Is the CCSD density matrix that of any state? H₂CAsH with C–As at 3 Å, (10e, 9o)

The model geometry is planar Cs, with these bond lengths in Å: C–As 1.78; C–H1 1.09; C–H2 1.09; As–H3 1.53. Angles: H1–C–As 120°, H2–C–As 125°, H3–As–C 96°. Dihedral: H1–C–As–H3 180°. From there C–As is set to 3 Å, the pieces moving rigidly. H is the Coulomb Hamiltonian of 10 electrons in the 9 natural orbitals of a ¹A′ CASSCF/cc-pVDZ solution, with 16 inner orbitals (12 a′, 4 a″) kept full. This finite model is defined by its integrals in double precision, and its lower bounds say nothing about the continuum.

Orbitals (Cs labels; main atomic weights):
1 (a′): As 4s
2 (a′): σ(C–H2); H2 1s 43%, C 2p 37%
3 (a′): σ(As–H3); As 4p 52%, H3 1s 47%
4 (a′): σ(C–As); As 4p 48%, C 2p 39%
5 (a″): π(C–As); As 4p 54%, C 2p 46%
6 (a″): π*(C–As); C 2p 53%, As 4p 46%
7 (a′): σ*(C–As); As 4p 52%, C 2p 34%
8 (a′): σ*(As–H3); H3 1s 46%, As 4p 44%
9 (a′): σ*(C–H2); H2 1s 54%, C 2p 30%

The determinant Φ with occupations |222220000⟩ lies at −2273.4602 hartree. E is H's lowest singlet eigenvalue, in millihartree (mEh) from there, and −E will be called the correlation energy. Which positivity conditions do the CCSD moments break, and does that take the CCSD energy below E?

Energy bounds are rounded outwards (lower ones down, upper ones up), and the Hartree–Fock, MP2, CCSD and CCSD(T) energies towards E. The bounds' gaps, and the percentages that follow, come from the printed numbers.

⟨H⟩ is linear in the one- and two-electron density matrices (the moments), so its minimum under conditions that every state obeys is a lower bound, here certified in interval arithmetic. The minimizing moments are called the optimum. With annihilators a, occupations n = a†a and their total N, ⟨B†B⟩ ≥ 0 for any linear combination B of monomials aa (D), a†a† (Q) or a†a (G). For aaa (T1) or a†aa (T2), the three-electron terms cancel in ⟨B†B + BB†⟩ ≥ 0. The moments are spin-invariant, and obey the sum rules ⟨X(N − 10)⟩ = ⟨XS_z⟩ = 0 for X = 1 or a†a.

Full CI (2,744 ¹A′ functions) gives a state Ψ with the leading weights |222220000⟩ 0.476, |222202000⟩ 0.246, |222111100⟩ 0.115, |222020200⟩ 0.071, |222002200⟩ 0.057, |220220020⟩ 0.0071. Ψ proves E ≤ −244.340 and is numerically exact, so a lower bound's gap to that is its own slack. MP2, CCSD (iterated from the CISD amplitudes) and CCSD(T) are floating-point values for the same H, on the restricted Hartree–Fock solution that Φ relaxes to. Its HOMO–LUMO gap is 0.30 hartree. In mEh from Φ, it lies at −94.771, MP2 at −131.197, CCSD at −225.994 and CCSD(T) at −276.690. Counted from Hartree–Fock, as is usual, the correlation energy would be only 149.569 mEh, and the shares of −E below would be 1.6 times as large.

The CCSD moments are symmetrized matrix elements between its left (Λ) and right states. They obey the sum rules and give its energy, but since the two states differ, squares need not be positive. Like the optima, they are uncertified. In this selection, n with no arrow counts both spins, and S is an orbital's spin.
rounded mean of | Ψ | CCSD | DQG+T1+T2 | DQG
n₁ | 1.994 | 1.997 | 1.994 | 1.984
n₂ | 1.979 | 1.982 | 1.979 | 1.974
n₃ | 1.969 | 1.970 | 1.968 | 1.962
n₄ | 1.611 | 1.717 | 1.613 | 1.643
n₅ | 1.249 | 1.802 | 1.268 | 1.267
n₆ | 0.751 | 0.176 | 0.732 | 0.740
n₇ | 0.391 | 0.306 | 0.389 | 0.367
n₈ | 0.036 | 0.033 | 0.036 | 0.038
n₉ | 0.020 | 0.018 | 0.021 | 0.025
a†₆↑a†₆↓a₅↓a₅↑ | −0.417 | −0.263 | −0.414 | −0.440
a†₇↑a†₇↓a₄↓a₄↑ | −0.311 | −0.204 | −0.310 | −0.341
a†₈↑a†₈↓a₃↓a₃↑ | −0.120 | −0.120 | −0.120 | −0.126
S₆·S₇ | −0.075 | −0.224 | −0.078 | −0.040
S₄·S₆ | −0.039 | 0.102 | −0.035 | −0.003

An eigenvalue is the least value of a condition's mean square over B with coefficients of norm 1. For the CCSD moments:
condition | eigenvalue | its operator B
D | −0.14 | 0.59 a₆↓a₄↑ − 0.59 a₆↑a₄↓ + 0.39 a₇↓a₅↑ − 0.39 a₇↑a₅↓ + …
Q | −0.15 | 0.84 a†₅↑a†₅↓ + 0.29 a†₅↑a†₆↓ − 0.29 a†₅↓a†₆↑ − 0.18 a†₄↑a†₇↓ + 0.18 a†₄↓a†₇↑ + …
G | −0.29 | 0.48 a†₅↑a₆↑ + 0.48 a†₅↓a₆↓ + 0.38 a†₄↑a₇↑ + 0.38 a†₄↓a₇↓ − 0.26 n₆↑ + …
T1 | −0.27 | 0.54 a₆↓a₆↑a₄↑ − 0.47 a₆↓a₅↑a₄↑ − 0.46 a₇↑a₅↓a₅↑ − 0.25 a₇↑a₆↑a₅↓ + 0.25 a₆↑a₅↓a₄↑ + …
T2 | −0.46 | 0.42 a†₅↓a₆↓a₄↑ − 0.31 a†₆↓a₇↑a₅↓ − 0.30 n₆↓a₇↑ + 0.29 n₅↓a₇↑ − 0.24 n₆↑a₇↑ + …

CCSD violates D, for example on orbitals 4 [σ(C–As)], 5 [π(C–As)], 6 [π*(C–As)] and 7 [σ*(C–As)]. Take B₁ = a₇↑a₅↓ and B₂ = a₆↓a₄↑.
rounded mean of | Ψ | CCSD
B₁†B₁ = n₅↓n₇↑ | 0.118 | 0.023
B₂†B₂ = n₄↑n₆↓ | 0.298 | −0.031
B₁†B₂ = a†₅↓a†₇↑a₆↓a₄↑ | −0.052 | 0.105
The last column's −0.031 for B₂ is already impossible, and the cross term makes it worse. For B = B₁ − B₂, ⟨B†B⟩ = 0.023 − 0.031 − 2×0.105 = −0.218, against 0.520 in Ψ.

CCSD violates Q, for example on orbitals 4 [σ(C–As)], 5 [π(C–As)], 6 [π*(C–As)] and 7 [σ*(C–As)]. Take B₁ = a†₄↑a†₆↓ and B₂ = a†₅↓a†₇↑.
rounded mean of | Ψ | CCSD
B₁†B₁ = (1−n₄↑)(1−n₆↓) = 1 − n₄↑ − n₆↓ + n₄↑n₆↓ | 0.117 | 0.023
B₂†B₂ = (1−n₅↓)(1−n₇↑) = 1 − n₅↓ − n₇↑ + n₅↓n₇↑ | 0.298 | −0.031
B₁†B₂ = a₆↓a₄↑a†₅↓a†₇↑ = a†₅↓a†₇↑a₆↓a₄↑ | −0.052 | 0.105
The last column's −0.031 for B₂ is already impossible, and the cross term makes it worse. For B = B₁ − B₂, ⟨B†B⟩ = 0.023 − 0.031 − 2×0.105 = −0.218, against 0.519 in Ψ.

CCSD violates G, for example on orbitals 4 [σ(C–As)], 5 [π(C–As)], 6 [π*(C–As)] and 7 [σ*(C–As)]. Take B₁ = a†₄↑a₇↑ and B₂ = a†₅↑a₆↑.
rounded mean of | Ψ | CCSD
B₁†B₁ = (1−n₄↑)n₇↑ = n₇↑ − n₄↑n₇↑ | 0.155 | 0.086
B₂†B₂ = (1−n₅↑)n₆↑ = n₆↑ − n₅↑n₆↑ | 0.335 | 0.032
B₁†B₂ = a†₇↑a₄↑a†₅↑a₆↑ = −a†₅↑a†₇↑a₆↑a₄↑ | −0.099 | −0.147
In the last column the cross term's size exceeds the Cauchy–Schwarz limit √(0.086×0.032) = 0.052. For B = B₁ + B₂, ⟨B†B⟩ = 0.086 + 0.032 − 2×0.147 = −0.176, against 0.292 in Ψ.

CCSD violates T1, for example on orbitals 1 [As 4s], 4 [σ(C–As)], 5 [π(C–As)], 6 [π*(C–As)] and 7 [σ*(C–As)]. Take B₁ = a₇↑a₅↓a₁↑ and B₂ = a₆↓a₄↑a₁↑ (braces are anticommutators).
rounded mean of | Ψ | CCSD
{B₁†, B₁} = n₁↑n₅↓n₇↑ + (1−n₁↑)(1−n₅↓)(1−n₇↑) = 1 − n₁↑ − n₅↓ − n₇↑ + n₁↑n₅↓ + n₁↑n₇↑ + n₅↓n₇↑ | 0.118 | 0.023
{B₂†, B₂} = n₁↑n₄↑n₆↓ + (1−n₁↑)(1−n₄↑)(1−n₆↓) | 0.297 | −0.031
{B₁†, B₂} = [n₁↑ + (1−n₁↑)]a†₅↓a†₇↑a₆↓a₄↑ = a†₅↓a†₇↑a₆↓a₄↑ | −0.052 | 0.105
The last column's −0.031 for B₂ is already impossible, and the cross term makes it worse. For B = B₁ − B₂, ⟨B†B + BB†⟩ = 0.023 − 0.031 − 2×0.105 = −0.218, against 0.519 in Ψ.

CCSD violates T2, for example on orbitals 5 [π(C–As)], 6 [π*(C–As)] and 7 [σ*(C–As)]. For B = a†₆↓a₇↑a₅↓, {B†, B} = n₅↓(1−n₆↓)n₇↑ + (1−n₅↓)n₆↓(1−n₇↑) = n₆↓ − n₅↓n₆↓ + n₅↓n₇↑ − n₆↓n₇↑ has the mean 0.337 in Ψ, but −0.090 in CCSD.

The lower bounds L are:
conditions | L | gap over −E | seconds
DQ | −2012.033 | 723% | 0.5
DQG | −258.217 | 5.7% | 0.7
DQG+T1 | −249.150 | 2.0% | 1.6
DQG+T1+T2 | −245.071 | 0.30% | 13
Each comes with an identity ⟨H⟩ − L = a sum of squares, which holds for any moments that obey the sum rules. Split by condition, the certificates found give, in mEh:
certificate | moments | D | Q | G | T1 | T2 | rounding | ⟨H⟩ − L
DQ | Ψ | 62.777 | 1704.916 | – | – | – | 0.000 | 1767.693
DQ | CCSD | 54.355 | 1731.684 | – | – | – | 0.000 | 1786.039
DQG | Ψ | 1.502 | 2.890 | 9.484 | – | – | 0.001 | 13.877
DQG | CCSD | 4.687 | 7.923 | 19.614 | – | – | −0.001 | 32.223
DQG+T1 | Ψ | 0.021 | 0.883 | 1.606 | 2.299 | – | 0.001 | 4.810
DQG+T1 | CCSD | −0.031 | 2.226 | 11.534 | 9.427 | – | 0.000 | 23.156
DQG+T1+T2 | Ψ | 0.034 | 0.050 | 0.126 | 0.045 | 0.475 | 0.001 | 0.731
DQG+T1+T2 | CCSD | 1.247 | −0.295 | 2.989 | 2.967 | 12.168 | 0.001 | 19.077

CCSD is at least 18.346 mEh above E (about 7.5% of −E), although no state has its moments. DQG already shows that CCSD(T) is below E, and DQG+T1+T2 puts it at least 31.619 mEh below (about 13% of −E). MP2 is at least 113.143 mEh above E (about 46% of −E).